An exciton in a square quantum well

An electron and a hole with m_h/m_e = 1.5 lie between hard walls at z = 0 and 1.5. With p their relative momentum in the plane and r their distance, H = ½p² − 0.3∂²/∂z_e² − 0.2∂²/∂z_h² − 1/r, in effective atomic units. In the continuum, enclose E, the second level with L_z = 0 that is even about the midplane, measured from (2/9)π².

Bounds are rounded outwards (lower ones down, upper ones up), with the costs Δ rounded down, and θ and the lowest K up. Percentages come from the printed bounds, and the one after “at most” is rounded up.

With ρ the distance in the plane, 1/r ≤ 1/ρ gives the two-dimensional level n = 3/2, E ≥ −2/9.

Subband n is sin(nπz/1.5). The next six pairs of electron and hole subbands of even parity, (2, 2), (1, 3), (3, 1), (2, 4), (3, 3) and (1, 5), cost 3, 16/5, 24/5, 39/5, 8 and 48/5 times (2/9)π² more than the lowest, or at least Δ = 6.57, 7.01, 10.5, 17.1, 17.5 and 21. Hydrogen's ground state gives ⟨1/r⟩ ≤ √(2⟨K⟩) for the whole kinetic energy K. The ratio of that bound to K's excess over the threshold falls as K grows. So in the higher subbands it is greatest at their lowest K, about 8.78, where it's √17.56/6.57 ≤ θ = 0.64. So 0.36Δ is left after the attraction. Let V(ρ) be the elements of 1/r from the lowest subband, with V₁ the diagonal one. Keeping that subband alone, the planar well of depth V₁ bounds E from above. Completing a square with each higher subband's remaining cost gives the deeper well W = V₁ + ΣV²/(0.36Δ), which bounds it from below. The table shows three of the V. Its W sums five, unrounded, and charges the rest of the variance to the sixth Δ.
ρ | 1/ρ | V₁ | V to (2, 2) | V to (1, 3) | V to (3, 1) | variance of 1/r | W | 0.96/ρ + 0.012
0.06 | 16.7 | 5.35 | 2.1 | −1.1 | −1.1 | 18 | 9.64 | 16.0
0.1 | 10.0 | 4.36 | 1.5 | −0.80 | −0.80 | 7.1 | 6.26 | 9.61
0.2 | 5.00 | 3.09 | 0.81 | −0.44 | −0.44 | 1.5 | 3.56 | 4.81
0.3 | 3.33 | 2.42 | 0.49 | −0.27 | −0.27 | 0.47 | 2.58 | 3.21
0.6 | 1.67 | 1.46 | 0.15 | −0.087 | −0.087 | 0.041 | 1.47 | 1.61
1 | 1.00 | 0.942 | 0.050 | −0.029 | −0.029 | 0.0042 | 0.943 | 0.972
2 | 0.500 | 0.491 | 0.0081 | −0.0047 | −0.0047 | 1.1e-4 | 0.491 | 0.492
4 | 0.250 | 0.249 | 0.0011 | −6.5e-4 | −6.5e-4 | 2.1e-6 | 0.249 | 0.252
6 | 0.167 | 0.166 | 3.3e-4 | −2.0e-4 | −2.0e-4 | 1.9e-7 | 0.166 | 0.172
10 | 0.100 | 0.0999 | 7.3e-5 | −4.3e-5 | −4.3e-5 | 9.1e-9 | 0.0999 | 0.108
The last column is proved to exceed W, so E ≥ −0.012 − 0.96²/(2·1.5²) ≥ −0.217. The mean squared separation along z is 2.25·(1/6 − 1/π²) ≈ 0.147, so far out V₁ ≈ 1/ρ − 0.0735/ρ³.

Fine staircases put V₁'s level between −0.1669 and −0.1663, so E ≤ −0.1663. All the V² add up to the variance of 1/r in the lowest subband, so W's sum can stop after a few terms, with the remainder charged to the next Δ:
terms | next Δ | lower | gap/binding | seconds
0 | 6.57 | −0.1967 | 18% | 0.6
1 | 7.01 | −0.1949 | 17% | 0.6
2 | 10.5 | −0.1872 | 13% | 0.7
3 | 17.1 | −0.1824 | 9.7% | 0.6
5 | 21 | −0.1813 | 9.0% | 0.6
So one subband misses at most 9.1% of the binding energy, which is taken at the upper bound. The staircases' own error is 4.0% of the last gap.

The one-subband state has ⟨ρ⟩ ≈ 4.61 and ⟨V₁⟩ ≈ 0.305, and ⟨V²⟩/Δ is 0.013/6.57 ≈ 0.0020 for (2, 2), 0.0038/7.01 ≈ 5.4e-4 for (1, 3), 0.0038/10.5 ≈ 3.6e-4 for (3, 1), 0.0014/17.1 ≈ 8.2e-5 for (2, 4) and 0.0059/17.5 ≈ 3.4e-4 for (3, 3) (uncertified).

Scaling the width, with each E measured from its own subband:
width | θ | lower | upper | gap/binding
0.45 | 0.2 | −0.19503 | −0.19397 | 0.55%
0.9 | 0.39 | −0.18327 | −0.17946 | 2.1%
1.2 | 0.52 | −0.17996 | −0.17232 | 4.4%
1.5 | 0.64 | −0.1813 | −0.1663 | 9.0%
1.8 | over 0.75 | not tried | – | –